Two-electron density-matrix bounds for H₂NCO, (5e, 4o)

The model geometry is planar Cs, with these bond lengths in Å: C–O 1.19; C–N 1.34; N–H1 1.01; N–H2 1.01. Angles: O–C–N 130°, H1–N–C 120°, H2–N–C 121°. Dihedral: H1–N–C–O 180°. H is the Coulomb Hamiltonian of 5 electrons in the 4 natural orbitals of a ²A′ CASSCF/cc-pVDZ solution, with 9 inner orbitals (9 a′) kept full. This finite model is defined by its integrals in double precision, and its lower bounds say nothing about the continuum.

Orbitals (Cs labels; main atomic weights):
1 (a″): π(C–N); N 2p 85%, C 2p 14%
2 (a″): π(C–O); O 2p 74%, C 2p 22%
3 (a′): in-plane π*(C–O); C 2p 51%, C 2s 22%
4 (a″): π*(C–O, C–N); C 2p 59%, O 2p 24%

The determinant Φ with occupations |2210⟩ and unpaired spins up lies at −168.3175 hartree. E is H's lowest doublet eigenvalue, in millihartree (mEh) from there, and −E will be called the correlation energy. How closely does each positivity condition bound E, and what does it forbid?

Energy bounds are rounded outwards (lower ones down, upper ones up). The gaps and percentages that follow come from the printed numbers, and are rounded up where marked ≤.

⟨H⟩ is linear in the one- and two-electron density matrices (the moments), so its minimum under conditions that every state obeys is a lower bound, here certified in interval arithmetic. The minimizing moments are called the optimum. With annihilators a, occupations n = a†a and their total N, ⟨B†B⟩ ≥ 0 for any linear combination B of monomials aa (D), a†a† (Q) or a†a (G). With S_z = S = 1/2, the sum rules are ⟨X(N↑ − 3)⟩ = ⟨X(N↓ − 2)⟩ = ⟨XS₊⟩ = 0 for X = 1 or a†a. They fix 3 ↑↑, 6 ↑↓ and 1 ↓↓ electron pairs, and 0, 2 and 1 hole pairs. The 114 distinct moments fill blocks of these sizes.
operators | A′ | A″
D, Q, ΔS_z = 0 | 10 | 6
D, Q, ΔS_z = ±1 | 3 | 3
G, ΔS_z = 0 | 20 | 12
G, ΔS_z = ±1 | 10 | 6

H couples Φ by V = 166 mEh to a function with occupations |2012⟩ that lies Δ = 1110 above it, so those two alone reach about Δ/2 − √(V² + Δ²/4) = −24. Full CI (9 ²A′ functions) gives a state Ψ with the leading weights |2210⟩ 0.9777, |2012⟩ 0.0208, |2111⟩ 0.0007, |0212⟩ 0.0006, |1211⟩ 0.0002 and occupations 1.999, 1.958, 1.000, 0.044. Ψ proves E ≤ −25.7589 and is numerically exact, so a lower bound's gap to that is its own slack.

In the ladder, Pauli caps each spin orbital at one electron. An eigenvalue is the least value of a condition's mean square over B with coefficients of norm 1, and the last column has those below −10⁻⁵ of the next two conditions, at each optimum.
conditions | E ≥ | gap | gap over −E | seconds | eigenvalues
D | −1475 | 1449.2411 | 5626% | 0.02 | Q −1.5, G −3.8
D+Pauli | −843 | 817.2411 | 3173% | 0.02 | Q −1.0, G −2.0
DQ | −26.287 | 0.5281 | 2.1% | 0.03 | G −0.0074
DG | −27.635 | 1.8761 | 7.3% | 0.04 | Q −0.013
DQG | −25.7590 | 0.0001 | ≤ 0.00039% | 0.05 | –

D alone lets orbital 1 [π(C–N)] hold 2.46 electrons, and Pauli closes 44% of the D gap.

The D+Pauli optimum violates Q, for example on orbital 1 [π(C–N)]. For B = a†₁↑a†₁↓, B†B = (1−n₁↑)(1−n₁↓) = 1 − n₁↑ − n₁↓ + n₁↑n₁↓ has the mean 0.001 in Ψ, but −0.932 in that optimum. In all, Q closes 99.9% of the D+Pauli gap. Imposing this inequality alone gives E ≥ −505, or 41% of the gain from Q.

The DQ optimum violates G, for example on orbital 4 [π*(C–O, C–N)]. For B = a†₄↑a₄↓, B†B = (1−n₄↑)n₄↓ = n₄↓ − n₄↑n₄↓ has the rounded mean 0.000 in Ψ, but −0.004 in that optimum. In all, G closes 99.98% of the DQ gap. Imposing this inequality alone gives E ≥ −26.005, or 53% of the gain from G.

The DG optimum violates Q, for example on orbitals 1 [π(C–N)], 2 [π(C–O)] and 4 [π*(C–O, C–N)]. Take B₁ = a†₄↑a†₄↓, B₂ = a†₂↑a†₂↓ and B₃ = a†₁↑a†₁↓.
rounded mean of | Ψ | DG
B₁†B₁ = (1−n₄↑)(1−n₄↓) = 1 − n₄↑ − n₄↓ + n₄↑n₄↓ | 0.978 | 0.973
B₂†B₂ = (1−n₂↑)(1−n₂↓) = 1 − n₂↑ − n₂↓ + n₂↑n₂↓ | 0.021 | 0.018
B₃†B₃ = (1−n₁↑)(1−n₁↓) = 1 − n₁↑ − n₁↓ + n₁↑n₁↓ | 0.001 | −0.001
B₁†B₂ = a₄↓a₄↑a†₂↑a†₂↓ = a†₂↑a†₂↓a₄↓a₄↑ | −0.143 | −0.144
B₁†B₃ = a₄↓a₄↑a†₁↑a†₁↓ = a†₁↑a†₁↓a₄↓a₄↑ | −0.025 | −0.055
B₂†B₃ = a₂↓a₂↑a†₁↑a†₁↓ = a†₁↑a†₁↓a₂↓a₂↑ | 0.004 | −0.001
The last column's −0.001 for B₃ is already impossible, and the cross terms make it worse. For B = B₁ + 4B₂ + 4B₃, ⟨B†B⟩ = 0.973 + 16×0.018 − 16×0.001 − 8×0.144 − 8×0.055 − 32×0.001 = −0.379, against 0.114 in Ψ. In all, Q closes 99.99% of the DG gap. Imposing this 3×3 block alone gives E ≥ −25.8167, or 97% of the gain from Q. All of Q on these 3 orbitals gives E ≥ −25.7607, or 99.9% of that gain.

The optima's moments, here and above, are uncertified. In this selection, n with no arrow counts both spins.
rounded mean of | Ψ | DQG | DQ
n₁ | 1.999 | 1.999 | 1.997
n₂ | 1.958 | 1.958 | 1.958
n₃ | 1.000 | 1.000 | 1.002
n₄ | 0.044 | 0.044 | 0.042
a†₄↑a†₄↓a₂↓a₂↑ | −0.143 | −0.143 | −0.144
a†₄↑a†₄↓a₁↓a₁↑ | −0.025 | −0.025 | −0.032

So −25.7590 ≤ E ≤ −25.7589.